Partition function of an Ising spin glass on a Möbius ladder of 7 rungs

Spins σ = ±1 on sites a to n have H = −ΣJσσ′ over 21 bonds.
J = 1: ah, cj, de, hi, ij, mn
J = −1: bc, cd, ef, el, fm, gh, jk, kl
J = 3: ab, an, bi, dk, gn
J = −3: fg, lm
Bound ln Z at kT = 3.

Bounds are rounded outwards (lower ones down, upper ones up), and the gaps between them come from the printed numbers.

As a trial state, keep only the tree ab, an, bi, cd, cj, dk, el, fg, fm, gn, hi, kl, lm. Correlations multiply along it, with t₁ = tanh(1/3) = 0.3215 and t₃ = tanh(1) = 0.7616, so the other bonds' J⟨σσ⟩ are: ah via bi, t₁t₃²; bc via angfmlkd, t₁³t₃⁶; de via kl, t₁²t₃; ef via lm, t₁²t₃; gh via nabi, −t₁t₃⁴; ij via bangfmlkdc, −t₁⁴t₃⁷; jk via cd, t₁²t₃; mn via fg, t₁t₃². Gibbs–Bogoliubov adds (3t₁²t₃ + 2t₁t₃² − t₁t₃⁴ + t₁³t₃⁶ − t₁⁴t₃⁷)/T to 14 ln 2 + 7 ln cosh(1) + 6 ln cosh(1/3), so ln Z ≥ 13.236. Retuning the tree's correlations gives 13.326, with fm moving most, to −0.61.

If a random tree contains each bond with probability ρ, then H is the mean of tree models with couplings J/ρ, and convexity bounds ln Z from above. With the two trees
ab, an, bc, cd, dk, el, fg, fm, gh, hi, jk, kl, lm
ab, ah, an, bi, cj, de, dk, ef, fg, gn, ij, lm, mn
equally likely, ln Z ≤ 14 ln 2 + 5 ln cosh(1) + 7 ln cosh(2/3) + ln cosh(2) ≤ 14.651. Weighting all spanning trees by Π|J| makes ρ = |J| times the effective resistance: it runs from about 0.45 on ah to about 0.83 on lm. The unrounded values give 14.673.

Any n sites can hold Σρ ≤ n − 1, and within that limit the best ρ evens out |J|/ρ. Taking the densest part each time, and then contracting it, gives the bonds among a, b, f, g, h, i, n, with Σ|J| = 18 for six tree bonds; then dk, with Σ|J| = 3 for one tree bond; then lm, with Σ|J| = 3 for one tree bond; then the rest, with Σ|J| = 11 for five tree bonds. So ln Z ≤ 14 ln 2 + 8 ln cosh(1) + 5 ln cosh(11/15) ≤ 14.414, whatever the signs.

Splitting Z by the relative signs of some spins merges them into one, which feels the sum of their fields. Each line bounds one branch's ln Z with its own best ρ, after any constant ΣJσσ′/T among the merged spins.
a = g: field 3b − 3f + 6n; 13 ln 2 + ln cosh(2) + 5 ln cosh(1) + 5 ln cosh(11/15) + ln cosh(1/3) ≤ 13.7982
a = −g: field 3b + 3f + 2h; 13 ln 2 + 6 ln cosh(1) + 5 ln cosh(2/3) + ln cosh(1/3) ≤ 12.7056
a = g = i: field 6b − 3f + h + j + 6n; 12 ln 2 + 2 ln cosh(2) + 3 ln cosh(1) + 5 ln cosh(11/15) + ln cosh(1/3) ≤ 13.5625
a = g = −i: field −3f − h − j + 6n; 12 ln 2 + ln cosh(2) + 3 ln cosh(1) + 5 ln cosh(2/3) + 2 ln cosh(1/3) ≤ 12.0907
a = −g = i: field 6b + 3f + 3h + j; 12 ln 2 + ln cosh(2) + 4 ln cosh(1) + 5 ln cosh(2/3) + ln cosh(1/3) ≤ 12.4699
a = −g = −i: field 3f + h − j; 12 ln 2 + 3 ln cosh(1) + 5 ln cosh(3/5) + 3 ln cosh(1/3) ≤ 10.6335
The table sums Z over these branches and those of further splits, giving each its own retuned tree for the lower bound. The spins are picked greedily for the upper bound, in an untimed search. Gaps are relative to ln Z − 14 ln 2, which by enumeration is 3.885.
spins merged | ln Z ≥ | ln Z ≤ | gap | time
ag | 13.338 | 14.088 | 19% | 0.1 s
agi | 13.400 | 14.044 | 17% | 0.2 s
agic | 13.442 | 13.923 | 12% | 0.4 s
agice | 13.528 | 13.827 | 7.7% | 0.6 s
agicem | 13.563 | 13.697 | 3.4% | 0.8 s
agicemk | 13.588 | 13.589 | 0.026% | 0.2 s

Of seven rings of 4 bonds, ahgn and bcji are frustrated. Enumeration gives the levels −31 (×2), −29 (×4), −27 (×10), −25 (×22), … and ln Z = 13.589. Bethe's choice ρ = 1 gives 13.504, which the bounds already show to be too low. At other temperatures, without branching, ln Z is bounded as follows.
T | tree ≥ | exact | reweighted ≤
12 | 9.94 | 9.97 | 10.04
6 | 10.64 | 10.75 | 11.00
3/2 | 22.05 | 22.18 | 24.44
3/4 | 42.17 | 42.18 | 47.38